Raising a lower bound one three-body moment at a time: one N–H σ bond and one N–O σ bond of nitroxyl with its N–O bond stretched to 1.80 Å

Nitroxyl (HNO, SMILES N=O), with its N–O bond stretched from 1.20 to 1.80 Å. Bond lengths in Å: N–H 1.06. We keep 4 electrons in 4 delocalized RHF/cc-pVDZ orbitals, named by their main parts, and freeze the other 12. Filled in the mean field: 1 = σ(N–H) + σ(N–O), 2 = σ(N–H) − σ(N–O). Empty: 3 = σ*(N–O), 4 = σ*(N–H).

Let a_p and b_p remove an up and a down electron from orbital p, and E_pq = a_p†a_q + b_p†b_q. Then H = Σ h_pq E_pq + ½ Σ (pq|rs) (E_pq E_rs − δ_qr E_ps) is defined by these rounded integrals, with h_pq = h_qp and (pq|rs) = (qp|rs) = (rs|pq). Any others are set to zero. That can drop small repulsion integrals. With that and the rounding, this H is only a model of the active space. Energies are in millihartree.
h11 = −2749, h22 = −2224, h33 = −1357, h44 = −1623, h12 = 9, h13 = −174, h14 = −266, h23 = 298, h24 = −109, h34 = −43
(11|11) = 765, (11|22) = 554, (11|33) = 374, (11|44) = 640, (22|22) = 599, (22|33) = 473, (22|44) = 486, (33|33) = 697, (33|44) = 317, (44|44) = 637
(12|12) = 82, (13|13) = 32, (14|14) = 132, (23|23) = 123, (24|24) = 57, (34|34) = 17
(11|12) = 34, (11|13) = 68, (11|14) = 83, (11|23) = −119, (11|24) = 10, (11|34) = 38, (22|12) = −43, (22|13) = 49, (22|14) = 89, (22|23) = −83, (22|24) = 59, (22|34) = −12, (33|12) = −73, (33|13) = −10, (33|14) = 57, (33|23) = 110, (33|24) = 14, (33|34) = −43, (44|12) = 67, (44|13) = 33, (44|14) = 13, (44|23) = −107, (44|34) = 32
(12|13) = −24, (12|14) = −30, (12|23) = −9, (12|24) = −7, (12|34) = 9, (13|14) = 37, (13|23) = −44, (13|24) = 10, (13|34) = 9, (14|23) = −31, (14|24) = 62, (14|34) = −10, (23|24) = −27, (23|34) = −18, (24|34) = −19

E₀ is the lowest energy of this finite-basis H for N↑ = 2 up and N↓ = 2 down electrons. Write u_p = a_p†a_p and d_p = b_p†b_p for the occupations. ⟨H⟩ is linear in the moments, the expectation values of normal-ordered products, which make up the reduced density matrices (RDMs). As H is real, we can take the state to be real, so that a product and its adjoint have the same moment. We also average every state over exchanging up and down, so that ⟨d1⟩ = ⟨u1⟩ and so on. Minimizing ⟨H⟩ over all values of the moments that meet a chosen set of necessary conditions is a semidefinite program, and gives a lower bound (the variational 2-RDM method, or bootstrap).

The N-representability conditions that we impose are:
- Sum rules: ⟨(N↑ − 2)X⟩ = ⟨(N↓ − 2)X⟩ = 0, where X is 1, a_p†a_q or b_p†b_q.
- Products of occupations have the moments of some probability distribution over determinants. Any other moment has the box bounds ±0.5.
- The square O†O has ⟨O†O⟩ ≥ 0 for every real combination O of the operators in a chosen basis, so that their moment matrix ⟨A†B⟩ is positive semidefinite. It has a block for each way of changing N↑ and N↓, up to exchanging them: a†a (with b†b and 1), a†b, aa, ba, a†a†, a†b†, a and a†. Complete blocks give the P (pair), Q (hole pair) and G (particle–hole) conditions.

This H is small enough to diagonalize, so we do that first. To make a trial state, we take the main kets of the exact lowest state, and optimize and round their amplitudes. This trial state, which we don't normalize, gives an upper bound. In its kets, pq creates the singlet pair a_p†b_q† + a_q†b_p†, and pp creates a_p†b_p†.
ψ = 200|11 22⟩ − 22|11 33⟩ − 14|22 44⟩ + 8|11 23⟩ − 8|11 44⟩ + 8|12 44⟩ − 7|12 33⟩ + 5|11 34⟩ − 4|22 34⟩ − 3|13 22⟩ + 3|14 23⟩ − 3|22 33⟩ + 2|33 44⟩
Its energy is U ≈ −6568.136, and its correlation energy, counted from its first ket, is 38. The orbitals hold 1.98, 1.96, 0.04 and 0.02 electrons. By the gap we mean U minus the lower bound, and by a gain or loss a rise or fall of the lower bound.

Let T be a product that moves one or two electrons, and let Π project on a pattern of occupations of some spin orbitals that T leaves alone, its spectators. The Cauchy–Schwarz inequality gives |⟨ΠT⟩| ≤ √(⟨ΠT†T⟩⟨ΠTT†⟩), which is the condition from a 2×2 moment matrix. For T = a1†a2, say, T†T = u2(1 − u1) and TT† = u1(1 − u2). So the right side has the probabilities of the determinants that ΠT acts on and leads to, and our distribution gives both. With one spectator for a T that moves two electrons, or two for a T that moves one, the left sides for all the patterns share a single new three-body moment z: the average of T times the spectators' occupations. Each confines z to an interval, and if the intervals don't meet, the minimizer is ruled out.

We start with these operators in the basis:
Complete blocks: aa, ba, a†a†, a†b†
We also impose all these inequalities whose left sides have only one- and two-body moments: those with no spectator, and with one for a T that moves one electron, leaving out any whose ΠT vanishes on every determinant. The bound is then −6612.6.

At each step we add one three-body moment with its inequalities. A candidate's conflict is the highest lower end of its intervals minus the lowest upper end, which is never positive in a true state. We work it out for every new moment whose patterns can all occur. Where it is positive, we shortlist the moments with the largest conflicts, the best by a cheap score that uses ψ, and a few at random. We try each candidate by solving again, and keep the best. Those that we show or work through are picked afterwards: the winner, and a random sample of the others. Choices are made before rounding, and ties or very near ties are broken arbitrarily. Gains, losses and computed bounds follow from the rounded gaps, so a very small gain or loss shows as zero. Moments, matrix entries, weights and other diagnostics are each rounded from unrounded values, so they can disagree in the last digits, or show as zero when small. Numbers are computed in floating point unless they are called proved. Proved bounds are rounded outwards, and the windows between them come from the printed numbers, as do percentages. By the minimizer we mean the optimal moments, taken near their analytic centre if they aren't unique.

Step 1. The gap is 44.5. We try 15 candidates, and show 11.
The off-diagonal moments that lower the minimizer's energy most, relative to ψ, are ⟨a1†a2†a4a3⟩ = −0.16 (−0.01 in ψ; coefficient 164 in ⟨H⟩, counting every term with this moment), ⟨a1†b2†b3a4⟩ = 0.12 (0.01 in ψ; coefficient −124 in ⟨H⟩), ⟨a1†b1†b4a4⟩ = −0.12 (−0.07 in ψ; coefficient 264 in ⟨H⟩) and ⟨u2a1†a4⟩ = −0.027 (0.001 in ψ; coefficient 384 in ⟨H⟩).
The minimizer's likeliest determinants, leaving out mirror images, have these probabilities (and in ψ): u1u2d1d2 0.96 (0.97), u3u4d3d4 0.025 (0.0001), u1u2d1d3 0.0033 (0.0016), u1u3d1d3 0.0009 (0.012), u2u4d2d4 0.0005 (0.0048), u2u4d3d4 0.0005 (0.0000), u1u3d3d4 0.0003 (0.0000).
(a) Take T = a1†a2†a4a3 and z = ⟨d3T⟩. The minimizer has ⟨T⟩ = −0.159 (−0.01 in ψ; coefficient 164 in ⟨H⟩).
For d3 = 1, |z| ≤ √(0.026 × 0.0035) = 0.010.
For d3 = 0, |⟨T⟩ − z| ≤ √(0.00064 × 0.96) = 0.025, so −0.184 ≤ z ≤ −0.134.
The conflict is 0.124, and adding z gains 12.6.
(b) Take T = a1†b2†b3a4 and z = ⟨d1T⟩. The minimizer has ⟨T⟩ = 0.123 (0.01 in ψ; coefficient −124 in ⟨H⟩).
For d1 = 1, |z| ≤ √(0.00043 × 0.97) = 0.020.
For d1 = 0, |⟨T⟩ − z| ≤ √(0.026 × 0.00018) = 0.002, so 0.121 ≤ z ≤ 0.125.
The conflict is 0.101, and adding z gains 10.2.
Other candidates:
T | spectators | conflict | gain
a1†a2†a4a3 | d2 | 0.12 | 13.2
a1†a2†a4a3 | d4 | 0.14 | 15.8
a1†b1†b4a4 | u2 | 0.077 | 6.2
a1†b1†b4a4 | u3 | 0.077 | 6.2
a1†b2†b3a4 | u2 | 0.089 | 6.8
a2†b2†b3a3 | u4 | 0.093 | 7.0
a2†b2†b4a4 | u3 | 0.027 | 0.8
a1†b3†b4a4 | d1 | 0.0012 | 0.1
a2†b3†b4a4 | u1 | 0.00077 | 0.1
We keep T = a1†a2†a4a3 with spectator d4.

Step 2. The gap is 28.68. We try 15 candidates, and show 8.
(a) Take T = a1†b1†b4a4 and z = ⟨u2T⟩. The minimizer has ⟨T⟩ = −0.088 (−0.069 in ψ; coefficient 264 in ⟨H⟩).
For u2 = 1, |z| ≤ √(0.00141 × 0.97) = 0.037.
For u2 = 0, |⟨T⟩ − z| ≤ √(0.014 × 0.0043) = 0.008, so −0.096 ≤ z ≤ −0.080.
The conflict is 0.043, and adding z gains 1.32.
(b) Take T = a2†b2†b3a3 and z = ⟨u4T⟩. The minimizer has ⟨T⟩ = −0.132 (−0.107 in ψ; coefficient 246 in ⟨H⟩).
For u4 = 1, |z| ≤ √(0.019 × 0.00063) = 0.003.
For u4 = 0, |⟨T⟩ − z| ≤ √(0.00651 × 0.96) = 0.079, so −0.211 ≤ z ≤ −0.053.
The conflict is 0.050, and adding z gains 2.62.
Other candidates:
T | spectators | conflict | gain
a1†a4 | u2, d4 | 0.018 | 0.98
a1†a4 | u3, d4 | 0.018 | 0.98
a1†b1†b4a4 | u3 | 0.043 | 1.32
a1†b2†b1a4 | u2 | 0.00070 | 0.05
a1†b2†b3a4 | u2 | 0.072 | 2.93
a2†b2†b4a3 | d3 | 0.051 | 1.51
We keep T = a1†b2†b3a4 with spectator u2.

Step 3. The gap is 25.75. We try 15 candidates, and show 11.
Off the diagonal, the energy is lowered most by ⟨d1a2†a3⟩ = 0.07 (0.03 in ψ; coefficient −476 in ⟨H⟩), ⟨d2a2†a3⟩ = 0.08 (0.04 in ψ; coefficient −332 in ⟨H⟩), ⟨u1a2†a3⟩ = 0.065 (0.034 in ψ; coefficient −380 in ⟨H⟩) and ⟨u2a1†a4⟩ = −0.026 (0.001 in ψ; coefficient 384 in ⟨H⟩).
(a) Take T = a2†a3 and z = ⟨u1d3T⟩. The minimizer has ⟨T⟩ = 0.069 (0.03 in ψ; coefficient 1192 in ⟨H⟩), ⟨u1T⟩ = 0.065 (0.034 in ψ; coefficient −380 in ⟨H⟩) and ⟨d3T⟩ = −0.013 (−0.005 in ψ; coefficient 440 in ⟨H⟩).
For u1 = 1 and d3 = 1, |z| ≤ √(0.016 × 0.0026) = 0.006.
For u1 = 1 and d3 = 0, |⟨u1T⟩ − z| ≤ √(0.00203 × 0.96) = 0.044, so 0.021 ≤ z ≤ 0.109.
For u1 = 0 and d3 = 1, |⟨d3T⟩ − z| ≤ √(0.0088 × 0.0060) = 0.007, so −0.020 ≤ z ≤ −0.006.
For u1 = 0 and d3 = 0, |⟨T⟩ − ⟨u1T⟩ − ⟨d3T⟩ + z| ≤ √(0.0063 × 0.00018) = 0.001, so −0.018 ≤ z ≤ −0.016.
The conflict is 0.037, and adding z gains 1.70.
(b) Take T = a2†a3 and z = ⟨u4d2T⟩. The minimizer has ⟨T⟩ = 0.069 (0.03 in ψ; coefficient 1192 in ⟨H⟩), ⟨d2T⟩ = 0.082 (0.04 in ψ; coefficient −332 in ⟨H⟩) and ⟨u4T⟩ = 0.005 (0.000 in ψ; coefficient −352 in ⟨H⟩).
For u4 = 1 and d2 = 1, |z| ≤ √(0.0067 × 0.00018) = 0.001.
For u4 = 1 and d2 = 0, |⟨u4T⟩ − z| ≤ √(0.0084 × 0.0060) = 0.007, so −0.002 ≤ z ≤ 0.012.
For u4 = 0 and d2 = 1, |⟨d2T⟩ − z| ≤ √(0.00203 × 0.96) = 0.044, so 0.038 ≤ z ≤ 0.126.
For u4 = 0 and d2 = 0, |⟨T⟩ − ⟨d2T⟩ − ⟨u4T⟩ + z| ≤ √(0.016 × 0.0023) = 0.006, so 0.012 ≤ z ≤ 0.024.
The conflict is 0.037, and adding z gains 1.38.
Other candidates:
T | spectators | conflict | gain
a2†a3 | u1, d2 | 0.036 | 1.38
a2†a3 | d1, d2 | 0.033 | 1.11
a2†a3 | d2, d4 | 0.030 | 0.82
a2†a3 | d3, d4 | 0.035 | 1.23
a1†b1†b4a3 | u2 | 0.042 | 1.54
a1†b1†b4a3 | u4 | 0.042 | 1.54
a1†b2†b3a4 | d1 | 0.0084 | 0.14
a1†b2†b4a4 | d3 | 0.055 | 1.50
a2†b2†b4a3 | d1 | 0.049 | 1.18
We keep T = a2†a3 with spectators u1 and d3.

Step 4. The gap is 24.05. We try 14 candidates, and show 10.
The minimizer's likeliest determinants, leaving out mirror images, have these probabilities (and in ψ): u1u2d1d2 0.96 (0.97), u1u3d1d3 0.0086 (0.012), u1u3d3d4 0.0050 (0.0000), u2u4d3d4 0.0049 (0.0000), u3u4d3d4 0.0037 (0.0001), u1u2d1d3 0.0033 (0.0016), u1u4d1d4 0.0008 (0.0016).
(a) Take T = a2†a3 and z = ⟨d2d3T⟩. The minimizer has ⟨T⟩ = 0.05216 (0.034 in ψ; coefficient 1192 in ⟨H⟩), ⟨d2T⟩ = 0.06015 (0.038 in ψ; coefficient −332 in ⟨H⟩) and ⟨d3T⟩ = −0.00959 (−0.005 in ψ; coefficient 440 in ⟨H⟩).
For d2 = 1 and d3 = 1, |z| ≤ √(0.00046 × 0) = 0.00000.
For d2 = 1 and d3 = 0, |⟨d2T⟩ − z| ≤ √(0.008783 × 0.9577) = 0.09171, so −0.03156 ≤ z ≤ 0.15186.
For d2 = 0 and d3 = 1, |⟨d3T⟩ − z| ≤ √(0.02240 × 0.008783) = 0.01403, so −0.02362 ≤ z ≤ 0.00444.
For d2 = 0 and d3 = 0, |⟨T⟩ − ⟨d2T⟩ − ⟨d3T⟩ + z| ≤ √(0 × 0) = 0.00000, so −0.00160 ≤ z ≤ −0.00160.
The conflict is 0.00160, and adding z gains 0.18.
(b) Take T = a1†b2†b4a4 and z = ⟨d1T⟩. The minimizer has ⟨T⟩ = −0.054 (−0.039 in ψ; coefficient 248 in ⟨H⟩).
For d1 = 1, |z| ≤ √(0 × 0.96) = 0.000.
For d1 = 0, |⟨T⟩ − z| ≤ √(0.0086 × 0) = 0.000, so −0.054 ≤ z ≤ −0.054.
The conflict is 0.054, and adding z gains 1.34.
Other candidates:
T | spectators | conflict | gain
a1†a4 | u3, d1 | 0.0035 | 0.03
a1†b1†b4a3 | u2 | 0.038 | 1.30
a1†b1†b4a3 | u4 | 0.038 | 1.30
a1†b2†b3a3 | u2 | 0.037 | 1.11
a1†b2†b3a3 | u4 | 0.037 | 1.11
a1†b2†b4a4 | d3 | 0.054 | 1.34
a2†b2†b4a3 | d1 | 0.052 | 1.15
a2†b2†b4a3 | d3 | 0.052 | 1.15
We keep T = a1†b2†b4a4 with spectator d1.

Step 5. The gap is 22.71. We try 14 candidates, and show 7.
Off the diagonal, the energy is lowered most by ⟨u2a1†a4⟩ = −0.026 (0.001 in ψ; coefficient 384 in ⟨H⟩), ⟨a1†a2†a4a3⟩ = −0.08 (−0.01 in ψ; coefficient 164 in ⟨H⟩), ⟨d1a2†a3⟩ = 0.052 (0.035 in ψ; coefficient −476 in ⟨H⟩) and ⟨d2a1†a4⟩ = −0.020 (0.001 in ψ; coefficient 356 in ⟨H⟩).
(a) Take T = a3†a4 and z = ⟨d2d3T⟩. The minimizer has ⟨T⟩ = −0.00349 (−0.0021 in ψ; coefficient −172 in ⟨H⟩), ⟨d2T⟩ = −0.00043 (0.0011 in ψ; coefficient −48 in ⟨H⟩) and ⟨d3T⟩ = −0.00240 (−0.0019 in ψ; coefficient −172 in ⟨H⟩).
For d2 = 1 and d3 = 1, |z| ≤ √(0 × 0.00036) = 0.00000.
For d2 = 1 and d3 = 0, |⟨d2T⟩ − z| ≤ √(0.001333 × 0.00335) = 0.00211, so −0.00254 ≤ z ≤ 0.00168.
For d2 = 0 and d3 = 1, |⟨d3T⟩ − z| ≤ √(0.006765 × 0.01739) = 0.01085, so −0.01325 ≤ z ≤ 0.00845.
For d2 = 0 and d3 = 0, |⟨T⟩ − ⟨d2T⟩ − ⟨d3T⟩ + z| ≤ √(0.00046 × 0) = 0.00000, so 0.00066 ≤ z ≤ 0.00066.
The conflict is 0.00066, and adding z gains 0.02.
(b) Take T = a1†b2†b3a3 and z = ⟨u2T⟩. The minimizer has ⟨T⟩ = 0.0610 (0.034 in ψ; coefficient −176 in ⟨H⟩).
For u2 = 1, |z| ≤ √(0.001715 × 0.955) = 0.0405.
For u2 = 0, |⟨T⟩ − z| ≤ √(0.0043 × 0.00046) = 0.0014, so 0.0596 ≤ z ≤ 0.0624.
The conflict is 0.0191, and adding z gains 0.50.
Other candidates:
T | spectators | conflict | gain
a1†a3 | u2, d2 | 0.015 | 0.05
a1†a3 | u2, d4 | 0.013 | 0.07
a1†a3 | u4, d1 | 0.025 | 0.23
a1†a3 | u4, d2 | 0.015 | 0.05
a1†a3 | u4, d3 | 0.028 | 0.30
We keep T = a1†b2†b3a3 with spectator u2.

Step 6. The gap is 22.21. We try 15 candidates, and show 11.
(a) Take T = a1†a3 and z = ⟨u2d3T⟩. The minimizer has ⟨T⟩ = −0.033 (−0.013 in ψ; coefficient −696 in ⟨H⟩), ⟨u2T⟩ = −0.035 (−0.013 in ψ; coefficient 232 in ⟨H⟩) and ⟨d3T⟩ = 0.005 (0.002 in ψ; coefficient −40 in ⟨H⟩).
For u2 = 1 and d3 = 1, |z| ≤ √(0.0029 × 0.0024) = 0.003.
For u2 = 1 and d3 = 0, |⟨u2T⟩ − z| ≤ √(0.000018 × 0.96) = 0.004, so −0.039 ≤ z ≤ −0.031.
For u2 = 0 and d3 = 1, |⟨d3T⟩ − z| ≤ √(0.0054 × 0.0023) = 0.004, so 0.001 ≤ z ≤ 0.009.
For u2 = 0 and d3 = 0, |⟨T⟩ − ⟨u2T⟩ − ⟨d3T⟩ + z| ≤ √(0.0065 × 0.00024) = 0.001, so 0.002 ≤ z ≤ 0.004.
The conflict is 0.033, and adding z gains 0.41.
(b) Take T = a2†b2†b3a3 and z = ⟨u4T⟩. The minimizer has ⟨T⟩ = −0.1222 (−0.107 in ψ; coefficient 246 in ⟨H⟩).
For u4 = 1, |z| ≤ √(0.0025 × 0.00111) = 0.0017.
For u4 = 0, |⟨T⟩ − z| ≤ √(0.01448 × 0.9561) = 0.1177, so −0.2399 ≤ z ≤ −0.0045.
The conflict is 0.0028, and adding z gains 0.06.
Other candidates:
T | spectators | conflict | gain
a1†a3 | u2, d1 | 0.030 | 0.30
a1†a3 | u2, d2 | 0.032 | 0.35
a1†a3 | u4, d1 | 0.030 | 0.30
a1†a3 | u4, d3 | 0.033 | 0.41
a1†a3 | u4, d4 | 0.030 | 0.29
a1†a3 | d3, d4 | 0.032 | 0.23
a2†a3 | d3, d4 | 0.0079 | 0.16
a1†b2†b1a3 | u4 | 0.00058 | 0.04
a1†b2†b3a4 | d1 | 0.014 | 0.22
We keep T = a1†a3 with spectators u2 and d3.

Step 7. The gap is 21.80. We try 13 candidates, and show 10.
Off the diagonal, the energy is lowered most by ⟨u2a1†a4⟩ = −0.026 (0.001 in ψ; coefficient 384 in ⟨H⟩), ⟨a1†a2†a4a3⟩ = −0.07 (−0.01 in ψ; coefficient 164 in ⟨H⟩), ⟨d1a2†a3⟩ = 0.052 (0.035 in ψ; coefficient −476 in ⟨H⟩) and ⟨d2a1†a4⟩ = −0.021 (0.001 in ψ; coefficient 356 in ⟨H⟩).
The minimizer's likeliest determinants, leaving out mirror images, have these probabilities (and in ψ): u1u2d1d2 0.95 (0.97), u1u3d1d3 0.012 (0.012), u2u4d3d4 0.0041 (0.0000), u2u3d3d4 0.0027 (0.0000), u1u2d1d3 0.0026 (0.0016), u1u3d3d4 0.0025 (0.0000), u1u4d3d4 0.0021 (0.0000).
Take T = a2†b2†b3a3 and z = ⟨u4T⟩. The minimizer has ⟨T⟩ = −0.1242 (−0.107 in ψ; coefficient 246 in ⟨H⟩).
For u4 = 1, |z| ≤ √(0.0025 × 0.00113) = 0.0017.
For u4 = 0, |⟨T⟩ − z| ≤ √(0.01472 × 0.9549) = 0.1186, so −0.2428 ≤ z ≤ −0.0056.
The conflict is 0.0039, and adding z gains 0.10.
Other candidates:
T | spectators | conflict | gain
a1†a4 | d3, d4 | 0.0086 | 0.04
a2†a3 | d3, d4 | 0.0060 | 0.11
a1†b1†b4a4 | u2 | 0.0084 | 0.16
a1†b1†b4a4 | u3 | 0.0084 | 0.16
a1†b2†b3a4 | d1 | 0.013 | 0.19
a1†b2†b3a4 | d4 | 0.013 | 0.19
a2†b2†b3a3 | u1 | 0.0040 | 0.10
a1†b3†b2a4 | d1 | 0.0045 | 0.45
a1†b3†b2a4 | d4 | 0.0045 | 0.45
We keep T = a1†b3†b2a4 with spectator d1.

Step 8. The gap is 21.35. We try 15 candidates, and show 7.
(a) Take T = a1†b1†b4a4 and z = ⟨u2T⟩. The minimizer has ⟨T⟩ = −0.0856 (−0.069 in ψ; coefficient 264 in ⟨H⟩).
For u2 = 1, |z| ≤ √(0.004880 × 0.958) = 0.0684.
For u2 = 0, |⟨T⟩ − z| ≤ √(0.00428 × 0.0139) = 0.0077, so −0.0933 ≤ z ≤ −0.0779.
The conflict is 0.0095, and adding z gains 0.23.
(b) Take T = a2†b2†b3a3 and z = ⟨u4T⟩. The minimizer has ⟨T⟩ = −0.1217 (−0.107 in ψ; coefficient 246 in ⟨H⟩).
For u4 = 1, |z| ≤ √(0.0027 × 0.00063) = 0.0013.
For u4 = 0, |⟨T⟩ − z| ≤ √(0.01390 × 0.9553) = 0.1152, so −0.2369 ≤ z ≤ −0.0065.
The conflict is 0.0052, and adding z gains 0.17.
Other candidates:
T | spectators | conflict | gain
a1†a4 | u2, d2 | 0.0056 | 0.00
a1†a4 | d1, d2 | 0.0025 | 0.00
a1†a4 | d3, d4 | 0.0025 | 0.00
a1†b2†b4a2 | u3 | 0.0011 | 0.03
a2†b2†b3a3 | u1 | 0.0051 | 0.17
We keep T = a1†b1†b4a4 with spectator u2.

Step 9. The gap is 21.12. We try 15 candidates, and show 8.
Off the diagonal, the energy is lowered most by ⟨u2a1†a4⟩ = −0.029 (0.001 in ψ; coefficient 384 in ⟨H⟩), ⟨a1†a2†a4a3⟩ = −0.08 (−0.01 in ψ; coefficient 164 in ⟨H⟩), ⟨d1a2†a3⟩ = 0.054 (0.035 in ψ; coefficient −476 in ⟨H⟩) and ⟨d2a1†a4⟩ = −0.024 (0.001 in ψ; coefficient 356 in ⟨H⟩).
Take T = a1†b1†b4a3 and z = ⟨u2T⟩. The minimizer has ⟨T⟩ = −0.0549 (−0.02 in ψ; coefficient 148 in ⟨H⟩).
For u2 = 1, |z| ≤ √(0.002442 × 0.957) = 0.0483.
For u2 = 0, |⟨T⟩ − z| ≤ √(0.0036 × 0.00017) = 0.0008, so −0.0557 ≤ z ≤ −0.0541.
The conflict is 0.0058, and adding z gains 0.22.
Other candidates:
T | spectators | conflict | gain
a2†a3 | d1, d2 | 0.0049 | 0.03
a2†a4 | u1, d3 | 0.0031 | 0.00
a2†a4 | u3, d3 | 0.0031 | 0.00
a1†b2†b3a4 | d4 | 0.0071 | 0.07
a2†b2†b3a3 | u4 | 0.0040 | 0.10
a1†b3†b1a4 | u3 | 0.00021 | 0.01
a2†b3†b4a4 | u3 | 0.0012 | 0.04
We keep T = a1†b1†b4a3 with spectator u2.

With 9 three-body moments, the bound is −6589.04 and the gap is 20.90. We stop here, because our limited search finds no candidate that gains much, though a wider one might. This is what each of the earlier moments is now worth:
T | spectators | gain when added | loss if removed now
a1†a2†a4a3 | d4 | 15.8 | 5.01
a1†b2†b3a4 | u2 | 2.93 | 3.27
a2†a3 | u1, d3 | 1.70 | 1.29
a1†b2†b4a4 | d1 | 1.34 | 0.80
a1†b2†b3a3 | u2 | 0.50 | 0.39
a1†a3 | u2, d3 | 0.41 | 0.65
a1†b3†b2a4 | d1 | 0.45 | 0.60
a1†b1†b4a4 | u2 | 0.23 | 0.43
Adding all the 231 other such moments whose patterns can all occur would leave a gap of 20.04.
For comparison, complete P, Q and G conditions with our distribution over determinants but none of these inequalities would leave a gap of 1.332. Adding the T1 and T2 conditions as well, ⟨O†O + OO†⟩ ≥ 0 for every cubic O, would leave 0.407.

The sum-of-squares certificate for the conditions that we chose, rounded to rational numbers and verified in exact arithmetic, proves E₀ ≥ −6589.04.

With the trial state, we have proved −6589.04 ≤ E₀ ≤ −6568.13, a window of 20.91, or 55% of ψ's correlation energy. Our earlier diagonalization gave E₀ ≈ −6568.54, so the lower bound is off by 20.50 and the upper by 0.41.